Handy–Bessis bounds for the potential 2r (three dimensions, ℓ = 0)

A particle in three dimensions has H = ½p² + V(r), with V = 2r and ħ = m = 1. Its angular momentum is ℓ = 0. Bound the lowest level of this sector, E₀.

Bounds, including derived ones, are rounded outwards (lower ones down, upper ones up). Widths and widening factors come from the printed numbers.

The reduced radial function u obeys −0.5u″ + Uu = Eu, with U = V, and vanishes at the origin like r. The lowest state has no node, so μₜ = ∫rᵗ Gu dr, with G = r, are the moments of a positive measure. For a test function Gh, (H − E)Gh = GR with
  R = −0.5h″ − r⁻¹h′ + (2r − E)h.
At E = E₀, ∫GRu dr = 0. Taking h = rᵗ gives
  2μₜ₊₁ − Eμₜ − 0.5t(t + 1)μₜ₋₂ = 0
With μ₀ = 1, in terms of E and μ₋₁,
  μ₁ = 0.5E
  μ₂ = 0.25E² + 0.5μ₋₁
  μ₃ = 1.5 + 0.125E³ + 0.25Eμ₋₁
  μ₄ = (36E + E⁴ + 2E²μ₋₁)/16
  μ₅ = (76E² + E⁵ + 80μ₋₁ + 2E³μ₋₁)/32

Their Hankel matrix must be positive, also when weighted by r⁻¹. For instance,
  μ₋₁μ₁ − 1 = −1 + 0.5Eμ₋₁ ≥ 0
  μ₂ − μ₁² = 0.5μ₋₁ ≥ 0
Where that fails, some h has R > 0, which the integral above forbids at E₀. At E = 2.4,
  h = r³ + 100r² − 400r + 480
  h′ = 3r² + 200r − 400
  h″ = 6r + 200
  R = 2r⁴ + 197.6r³ − 1040r² + 1914r − 1452 + 400r⁻¹
R is positive for r > 0, with minimum 16 at r ≈ 0.783. As h > 0 too, the local energy E + R/h exceeds E, and E₀ > 2.4 (Barta).
At E = 4,
  h = r⁵ + 300r⁴ − 2300r³ + 5300r² − 1000r − 6100
  h′ = 5r⁴ + 1200r³ − 6900r² + 10600r − 1000
  h″ = 20r³ + 3600r² − 13800r + 10600
  R = 2r⁶ + 596r⁵ − 5800r⁴ + 19785r³ − 26200r² + 5600r + 8500 + 1000r⁻¹
R is positive for r > 0, with minimum 55 at r ≈ 1.89. Here h changes sign at r ≈ 2.23. Kept only where h < 0, so that hR < 0, the test function is a trial state of energy below E, so E₀ < 4.
The table has the best bounds found as more moments are used, each with an exactly checked h. Diagonalization guides the search for E. The interval's width is relative to the first excitation energy in this sector, E₁ − E₀ ≈ 2.20.

moments up to | matrix size | E₀ | width | seconds
r² | 2 | none | — | 0.09
r⁴ | 3 | ≥ 2.57 | — | 0.03
r⁶ | 4 | [2.86, 3.6] | 0.34 | 0.05
r⁸ | 5 | [2.89, 2.978] | 0.040 | 0.05
r¹⁰ | 6 | [2.928, 2.9491] | 0.0096 | 0.05
r¹² | 7 | [2.9447, 2.9480] | 0.0015 | 0.07
r¹⁴ | 8 | [2.94574, 2.9464] | 3.0×10⁻⁴ | 0.07
r¹⁶ | 9 | [2.94577, 2.945863] | 4.2×10⁻⁵ | 0.09
r²⁰ | 11 | [2.9458300, 2.9458320] | 9.1×10⁻⁷ | 0.1
r²⁴ | 13 | [2.94583071, 2.94583076] | 2.3×10⁻⁸ | 0.2

With moments up to r⁸: leaving out the matrix weighted by r⁻¹ widens the interval to [2.89, 3.06], by a factor of 1.9. Any positive factor may multiply both the measure and the test function, which changes the recursion. With moments up to r⁸, and factors scaled to the diagonalized state's size:

factor | E₀ | width
exp(−0.6r) | [2.919, 2.9507] | 0.014
exp(−1.6r) | [2.9446, 2.952] | 0.0034
exp(−4r) | [2.9409, 2.94610] | 0.0024

With the factor exp(−4r),
  R = −0.5h″ + (4 − r⁻¹)h′ + (2r − 8 + 4r⁻¹ − E)h
  2μₜ₊₁ − [8 + E]μₜ + 4(t + 1)μₜ₋₁ − 0.5t(t + 1)μₜ₋₂ = 0
At E = 2.93,
  h = r⁵ + 4r⁴ + 4r³ + 5.2r² + 2.72r + 0.7
  h′ = 5r⁴ + 16r³ + 12r² + 10.4r + 2.72
  h″ = 20r³ + 48r² + 24r + 10.4
  R = 2r⁶ − 2.93r⁵ − 11.72r⁴ + 31.68r³ − 27.396r² + 10.0704r − 1.491 + 0.08r⁻¹
R is positive for r > 0, with minimum 0.010 at r ≈ 0.578. Also h > 0, so E₀ > 2.93.
At E = 2.9467,
  h = r⁷ − 2.6r⁶ − 4r⁵ − 15r⁴ − 23.2r³ − 22.8r² − 13.08r − 3.261
  h′ = 7r⁶ − 15.6r⁵ − 20r⁴ − 60r³ − 69.6r² − 45.6r − 13.08
  h″ = 42r⁵ − 78r⁴ − 80r³ − 180r² − 139.2r − 45.6
  R = 2r⁸ − 16.1467r⁷ + 52.46142r⁶ − 87.0132r⁵ + 76.4005r⁴ − 31.63656r³ + 2.22476r² + 2.260836r − 0.5428113 + 0.036r⁻¹
R is positive for r > 0, with minimum 0.0045 at r ≈ 0.640. Here h changes sign at r ≈ 4.53, so E₀ < 2.9467.

moments up to | E₀ with this factor | width | seconds
r² | ≥ −0.6 | — | 0.02
r⁴ | [2.3, 4.9] | 1.2 | 0.04
r⁶ | [2.936, 3.05] | 0.052 | 0.05
r⁸ | [2.9409, 2.94610] | 0.0024 | 0.04
r¹⁰ | [2.945804, 2.94610] | 1.3×10⁻⁴ | 0.05
r¹² | [2.945817, 2.9458329] | 7.2×10⁻⁶ | 0.05
r¹⁴ | [2.94583061, 2.9458315] | 4.0×10⁻⁷ | 0.07
r¹⁶ | [2.94583070, 2.94583075] | 2.3×10⁻⁸ | 0.09

Together, these bounds put E₀ in [2.94583071, 2.94583075]. E₀ is concave in the coefficient of r in V, with slope ⟨r⟩. The same method gives E₀ ≥ 2.8467993 at 1.9 and E₀ ≥ 3.0432244 at 2.1. The chords to E₀ ≤ 2.94583075 at 2 put ⟨r⟩ in [0.973, 0.991], and diagonalization gives 0.982.

Perturbation theory about the Coulomb potential −1.6/r, whose lowest state is r exp(−1.6r), multiplies that state by 1 + h₁ + h₂ + …, with
  h₁ = 1.6r − 0.625r²
  h₂ = (147483r² − 128600r³ + 30000r⁴)/153600
Its partial sums, of the terms as rounded, compare with the best bounds on E₀ as follows.

order | energy term | sum | (sum − nearer bound)/(E₁ − E₀)
0 and 1 | 3.155 | 3.155 | 0.095
2 | ≈ −0.321 | 2.834 | −0.051
3 | ≈ 0.225 | 3.059 | 0.051
4 | ≈ −0.429 | 2.630 | −0.14
5 | ≈ 1.719 | 4.349 | 0.64
6 | ≈ −8.840 | −4.491 | −3.4

Let E* be the lowest level for ℓ = 1. With test functions r² exp(−4r) h,
  R = −0.5h″ + (4 − 2r⁻¹)h′ + (2r − 8 + 8r⁻¹ − E)h
  2μₜ₊₁ − [8 + E]μₜ + 4(t + 2)μₜ₋₁ − 0.5t(t + 3)μₜ₋₂ = 0
  μ₋₁ = 1 + 0.125E − 0.25μ₁
  μ₂ = −5 + 0.125E + 3.75μ₁ + 0.5Eμ₁
  μ₃ = (−280 − 32E + E² + 112μ₁ + 62Eμ₁ + 4E²μ₁)/16
At E = 4.215,
  h = r⁵ + 4r⁴ + 6r² + 0.8r + 0.64
  h′ = 5r⁴ + 16r³ + 12r + 0.8
  h″ = 20r³ + 48r² + 12
  R = 2r⁶ − 4.215r⁵ − 20.86r⁴ + 88r³ − 127.69r² + 87.508r − 28.2176 + 3.52r⁻¹
R is positive for r > 0, with minimum 0.045 at r ≈ 0.982. Also h > 0, so E* > 4.215.
At E = 4.2358,
  h = r⁷ − 4r⁶ − 0.8r⁵ − 13r⁴ − 15.7r³ − 14.7r² − 8.73r − 2.078
  h′ = 7r⁶ − 24r⁵ − 4r⁴ − 52r³ − 47.1r² − 29.4r − 8.73
  h″ = 42r⁵ − 120r⁴ − 16r³ − 156r² − 94.2r − 29.4
  R = 2r⁸ − 20.2358r⁷ + 83.3432r⁶ − 179.21136r⁵ + 213.2654r⁴ − 133.29794r³ + 30.40626r² + 8.762534r − 5.8340076 + 0.836r⁻¹
R is positive for r > 0, with minimum 0.0017 at r ≈ 0.801. Here h changes sign at r ≈ 4.88, so E* < 4.2358.
Moments up to r¹⁶ put E* in [4.23491522, 4.23491535], and E* − E₀ in [1.28908447, 1.28908464].